Ten quantum particles joined as a tree with eight leaves: bounds from springs

Ten distinguishable particles of mass 1, except that number 2 has mass 10, move in the three-dimensional continuum at zero total momentum. They are bonded along 1–2, 1–3, 1–4, 1–5, 2–6, 2–7, 2–8, 2–9, 2–10, and H = Σpᵢ²/2mᵢ + Σ_bonds v(r), with ħ = 1. Bound the ground-state energy E for v = −1/√r and v = r³.

Bounds are rounded outwards (lower ones down, upper ones up), and the constants in their formulas in the safe direction. Percentages come from the printed numbers.

If the kinetic energy is at least Σap², with each p conjugate to its bond, then E is at least the sum of the lowest levels e(a) of ap² + v. The naive split divides each particle's 1/2m equally among its bonds. Any springs kr²/2 on the bonds give a split that wastes nothing: if their ground state has ⟨r²⟩ = (3/2)D on a bond, then a = kD²/2 and p = Σₗ⟨rₗ·r⟩pₗ/⟨r²⟩ (optimized Hall–Post). In the tables D, a and e are rounded down in turn, and sums count each bond of a row. For k = 1 the normal modes' z = ω² solve (z − 1)⁶(10z³ − 66z² + 90z − 19) = 0, and are 0.258, 1, 1, 1, 1, 1, 1, 1.53, 4.81, so Σω = ΣD ≈ 9.94.
bonds | naive a | D | a
1–2 | 1/8 + 1/120 = 2/15 | 0.82427 | 0.33971
1–3, 1–4, 1–5 | 1/8 + 1/2 = 5/8 | 1.29846 | 0.84299
2–6, 2–7, 2–8, 2–9, 2–10 | 1/120 + 1/2 = 61/120 | 1.04378 | 0.54473

For v = −1/√r, scaling gives e(a) ≥ −0.438042/a^(1/3). The best springs obey k ∝ 1/D^(5/4), solved by iteration (0.1 s) and rounded.
bond | naive e | e at k = 1 | tuned k | D | a | e
1–2 | −0.8575 | −0.6278 | 1 | 0.9073 | 0.4115 | −0.5890
1–3 (×3) | −0.5124 | −0.4638 | 0.33 | 2.1970 | 0.7964 | −0.4726
2–6 (×5) | −0.5489 | −0.5364 | 0.63 | 1.3146 | 0.5443 | −0.5365
Summing over bonds gives E ≥ −5.1392 (naive), −4.7012 (k = 1) and −4.6893 (tuned k). Parabolas α + 0.0564 kr²/2 that touch v lie above it, so envelope theory gives Σα + (3/2)Σω ≤ −6.4327 + 10.8357 × √0.0564, and E ≤ −3.8593. A Gaussian with variances sD has ⟨H⟩ ≤ 2.7090/s − 7.0163/s^(1/4), so E ≤ −4.5524 at s = 1.79. Write it as exp(−ρ²/4s). Any function of this hyperradius ρ sees at most −0.40134∇² − 15.806/√ρ in 27 dimensions, the operator that reproduces those terms, so E ≤ −4.5691. On a tree, a product of two-body ground states has no cross terms, so E ≤ 6 e(11/20) + 3 e(1) ≤ −4.5219, as e(1) ≤ −0.438041.
Thus −4.6893 ≤ E ≤ −4.5691. Relative to the best upper bound, the three splits fall short by 12%, 2.9% and 2.6%, and the envelope misses by 16%. Tuning the springs closes 9% of the gap left at k = 1.

For v = r³, scaling gives e(a) ≥ 3.45056 a^(3/5). The best springs obey k ∝ √D, solved by iteration (0.1 s) and rounded.
bond | naive e | e at k = 1 | tuned k | D | a | e
1–2 | 1.030 | 1.80532 | 0.83 | 0.88911 | 0.32806 | 1.76791
1–3 (×3) | 2.602 | 3.11446 | 1 | 1.30289 | 0.84876 | 3.12723
2–6 (×5) | 2.299 | 2.39661 | 0.92 | 1.08829 | 0.54481 | 2.39682
Summing over bonds gives E ≥ 20.331 (naive), 23.13175 (k = 1) and 23.13370 (tuned k). Parabolas α + 3.14 kr²/2 that touch v lie below it, so envelope theory gives Σα + (3/2)Σω ≥ −4.280 + 14.479 × √3.14, and E ≥ 21.376. A Gaussian with variances sD has ⟨H⟩ ≤ 3.6198/s + 70.064 s^(3/2), so E ≤ 23.212 at s = 0.26. Functions of its hyperradius see at most −0.53627∇² + 0.48605 ρ³ in 27 dimensions, so E ≤ 23.198. On a tree, a product of two-body ground states has no cross terms, so E ≤ 6 e(11/20) + 3 e(1) ≤ 24.815, as e(1) ≤ 3.45057.
Thus 23.13370 ≤ E ≤ 23.198. Relative to the best upper bound, the three splits fall short by 12%, 0.29% and 0.28%, and the envelope misses by 7.9%. Tuning the springs closes 3% of the gap left at k = 1.